Handy–Bessis bounds for the potential 5/r − 0.5r + 0.25r² (three dimensions, ℓ = 1)

A particle in three dimensions has H = p² + V(r), with V = 5/r − 0.5r + 0.25r² and ħ = 2m = 1. Its angular momentum is ℓ = 1. Bound the lowest level of this sector, E₀.

Bounds, including derived ones, are rounded outwards (lower ones down, upper ones up). Widths and widening factors come from the printed numbers, and keep two significant digits.

The reduced radial function u obeys −u″ + Uu = Eu, with U = 2r⁻² + 5r⁻¹ − 0.5r + 0.25r², and vanishes at the origin like r². The lowest state has no node, so μₜ = ∫rᵗ Gu dr, with G = r², are the moments of a positive measure. For a test function Gh, (H − E)Gh = GR with
  R = −h″ − 4r⁻¹h′ + (0.25r² − 0.5r + 5r⁻¹ − E)h.
At E = E₀, ∫GRu dr = 0. Taking h = rᵗ gives
  0.25μₜ₊₂ − 0.5μₜ₊₁ − Eμₜ + 5μₜ₋₁ − t(t + 3)μₜ₋₂ = 0
With μ₀ = 1, in terms of E, μ₁ and μ₋₁,
  μ₂ = 4E + 2μ₁ − 20μ₋₁
  μ₃ = −20 + 8E + 4μ₁ + 4Eμ₁ − 24μ₋₁
  μ₄ = 16E + 16E² − 12μ₁ + 16Eμ₁ − 48μ₋₁ − 80Eμ₋₁
  μ₅ = −128E + 64E² + 8μ₁ + 48Eμ₁ + 16E²μ₁ + 304μ₋₁ − 256Eμ₋₁

Their Hankel matrix must be positive, also when weighted by r⁻¹. For instance,
  μ₂ − μ₁² = 4E + 2μ₁ − 20μ₋₁ − μ₁² ≥ 0
  μ₁μ₃ − μ₂² = −16E² − 20μ₁ − 8Eμ₁ + 160Eμ₋₁ + 4Eμ₁² + 56μ₁μ₋₁ − 400μ₋₁² ≥ 0
Where that fails, some h has R > 0, which the integral above forbids at E₀. At E = 3,
  h = r² − 10r + 26.4
  h′ = 2r − 10
  h″ = 2
  R = 0.25r⁴ − 3r³ + 8.6r² + 21.8r − 139.2 + 172r⁻¹
R is positive for r > 0, with minimum 0.17 at r ≈ 2.92. As h > 0 too, the local energy E + R/h exceeds E, and E₀ > 3 (Barta).
At E = 3.9,
  h = r⁴ − 17r³ + 100r² − 217r + 88
  h′ = 4r³ − 51r² + 200r − 217
  h″ = 12r² − 102r + 200
  R = 0.25r⁶ − 4.75r⁵ + 29.6r⁴ − 32.95r³ − 372.5r² + 1608.3r − 2428.2 + 1308r⁻¹
R is positive for r > 0, with minimum 0.76 at r ≈ 4.05. Here h changes sign at r ≈ 0.519 and 4.69. Kept only where h < 0, so that hR < 0, the test function is a trial state of energy below E, so E₀ < 3.9.
The table has the best bounds found as more moments are used, each with an exactly checked h. Diagonalization guides the search for E. The interval's width is relative to the first excitation energy in this sector, E₁ − E₀ ≈ 1.62.

moments up to | matrix size | E₀ | width | seconds
r² | 2 | ≥ 2.30 | — | 0.02
r⁴ | 3 | ≥ 3.06 | — | 0.02
r⁶ | 4 | [3.06, 3.74] | 0.42 | 0.02
r⁸ | 5 | [3.32, 3.58] | 0.16 | 0.03
r¹⁰ | 6 | [3.389, 3.452] | 0.039 | 0.04
r¹² | 7 | [3.400, 3.4135] | 0.0083 | 0.05
r¹⁴ | 8 | [3.4096, 3.4135] | 0.0024 | 0.05
r¹⁶ | 9 | [3.41003, 3.41089] | 5.3×10⁻⁴ | 0.05
r²⁰ | 11 | [3.410494, 3.410527] | 2.0×10⁻⁵ | 0.08
r²⁴ | 13 | [3.4104993, 3.4105006] | 8.0×10⁻⁷ | 0.2
r²⁸ | 15 | [3.41049991, 3.41049996] | 3.1×10⁻⁸ | 0.2

With moments up to r¹⁰: leaving out the matrix weighted by r⁻¹ widens the interval to [−0.08, 8.50], by a factor of 140. Any positive factor may multiply both the measure and the test function, which changes the recursion. With moments up to r¹⁰, and factors scaled to the diagonalized state's size:

factor | E₀ | width
exp(−0.3r) | [3.377, 3.421] | 0.027
exp(−r) | [3.4058, 3.429] | 0.014
exp(−2r) | [3.4062, 3.430] | 0.015
exp(−0.05r²) | [3.397, 3.4133] | 0.010
exp(−0.14r²) | [3.41043, 3.4112] | 4.8×10⁻⁴
exp(−0.3r²) | ≤ 3.4114 | —

With the factor exp(−0.14r²),
  R = −h″ + (0.56r − 4r⁻¹)h′ + (0.1716r² − 0.5r + 1.4 + 5r⁻¹ − E)h
  0.1716μₜ₊₂ − 0.5μₜ₊₁ + [0.28(2t + 5) − E]μₜ + 5μₜ₋₁ − t(t + 3)μₜ₋₂ = 0
At E = 3.4,
  h = r⁴ − 13r³ + 46r² − 21r + 50
  h′ = 4r³ − 39r² + 92r − 21
  h″ = 12r² − 78r + 92
  R = 0.1716r⁶ − 2.7308r⁵ + 14.6336r⁴ − 17.4436r³ − 114.4r² + 469.24r − 665 + 334r⁻¹
R is positive for r > 0, with minimum 0.27 at r ≈ 3.12. Also h > 0, so E₀ > 3.4.
At E = 3.4115,
  h = r⁶ − 19r⁵ + 123r⁴ − 278.3r³ + 204r² − 1056r − 416
  h′ = 6r⁵ − 95r⁴ + 492r³ − 834.9r² + 408r − 1056
  h″ = 30r⁴ − 380r³ + 1476r² − 1669.8r + 408
  R = 0.1716r⁸ − 3.7604r⁷ + 31.9553r⁶ − 119.23778r⁵ + 53.2619r⁴ + 1184.04685r³ − 4560.7516r² + 7770.184r − 6483.216 + 2144r⁻¹
R is positive for r > 0, with minimum 0.37 at r ≈ 2.52. Here h changes sign at r ≈ 6.83, so E₀ < 3.4115.

moments up to | E₀ with this factor | width | seconds
r² | ≥ 3.10 | — | 0.01
r⁴ | [3.15, 3.51] | 0.22 | 0.02
r⁶ | [3.402, 3.48] | 0.048 | 0.02
r⁸ | [3.403, 3.4112] | 0.0051 | 0.04
r¹⁰ | [3.41043, 3.4112] | 4.8×10⁻⁴ | 0.05
r¹² | [3.41044, 3.410508] | 4.2×10⁻⁵ | 0.06
r¹⁴ | [3.4104990, 3.4105044] | 3.3×10⁻⁶ | 0.07
r¹⁶ | [3.41049965, 3.41050005] | 2.5×10⁻⁷ | 0.09

Together, these bounds put E₀ in [3.41049991, 3.41049996]. E₀ is concave in the coefficient of r in V, with slope ⟨r⟩. The same method gives E₀ ≥ 3.2304699 at −0.56 and E₀ ≥ 3.5878742 at −0.44. The chords to E₀ ≤ 3.41049996 at −0.5 put ⟨r⟩ in [2.956, 3.001], and diagonalization gives 2.978.

Perturbation theory about the Coulomb potential −4/r, whose lowest state is r² exp(−r), multiplies that state by 1 + h₁ + h₂ + …, with
  h₁ = (108r − 3r² − 2r³)/48
  h₂ = (51300r² − 4080r³ − 1845r⁴ + 96r⁵ + 20r⁶)/23040
Its partial sums, of the terms as rounded, compare with the best bounds on E₀ as follows.

order | energy term | sum | (sum − nearer bound)/(E₁ − E₀)
0 and 1 | 4.125 | 4.125 | 0.44
2 | −129/64 ≈ −2.016 | 2.109 | −0.80
3 | 2505/512 ≈ 4.893 | 7.002 | 2.2
4 | ≈ −41.098 | −34.096 | −23

Let E* be the lowest level for ℓ = 2. With test functions r³ exp(−0.14r²) h,
  R = −h″ + (0.56r − 6r⁻¹)h′ + (0.1716r² − 0.5r + 1.96 + 5r⁻¹ − E)h
  0.1716μₜ₊₂ − 0.5μₜ₊₁ + [0.28(2t + 7) − E]μₜ + 5μₜ₋₁ − t(t + 5)μₜ₋₂ = 0
  μ₂ = (−4900 + 2500E + 1250μ₁ − 12500μ₋₁)/429
  μ₃ = (−11487500 + 3125000E − 1140200μ₁ + 1072500Eμ₁ − 9190000μ₋₁)/184041
At E = 3.91,
  h = r⁴ − 11.3r³ + 30r² + 14r + 62
  h′ = 4r³ − 33.9r² + 60r + 14
  h″ = 12r² − 67.8r + 60
  R = 0.1716r⁶ − 2.43908r⁵ + 11.088r⁴ − 4.5466r³ − 113.7608r² + 370.74r − 470.9 + 226r⁻¹
R is positive for r > 0, with minimum 0.57 at r ≈ 2.96. Also h > 0, so E* > 3.91.
At E = 4.02,
  h = r² − 5.7r
  h′ = 2r − 5.7
  h″ = 2
  R = 0.1716r⁴ − 1.47812r³ + 1.91r² + 13.55r − 42.5 + 34.2r⁻¹
R is positive for r > 0, with minimum 0.12 at r ≈ 4.12. Here h changes sign at r ≈ 5.70, so E* < 4.02.
Moments up to r¹⁶ put E* in [3.92533026, 3.92533045], and E* − E₀ in [0.51483030, 0.51483054].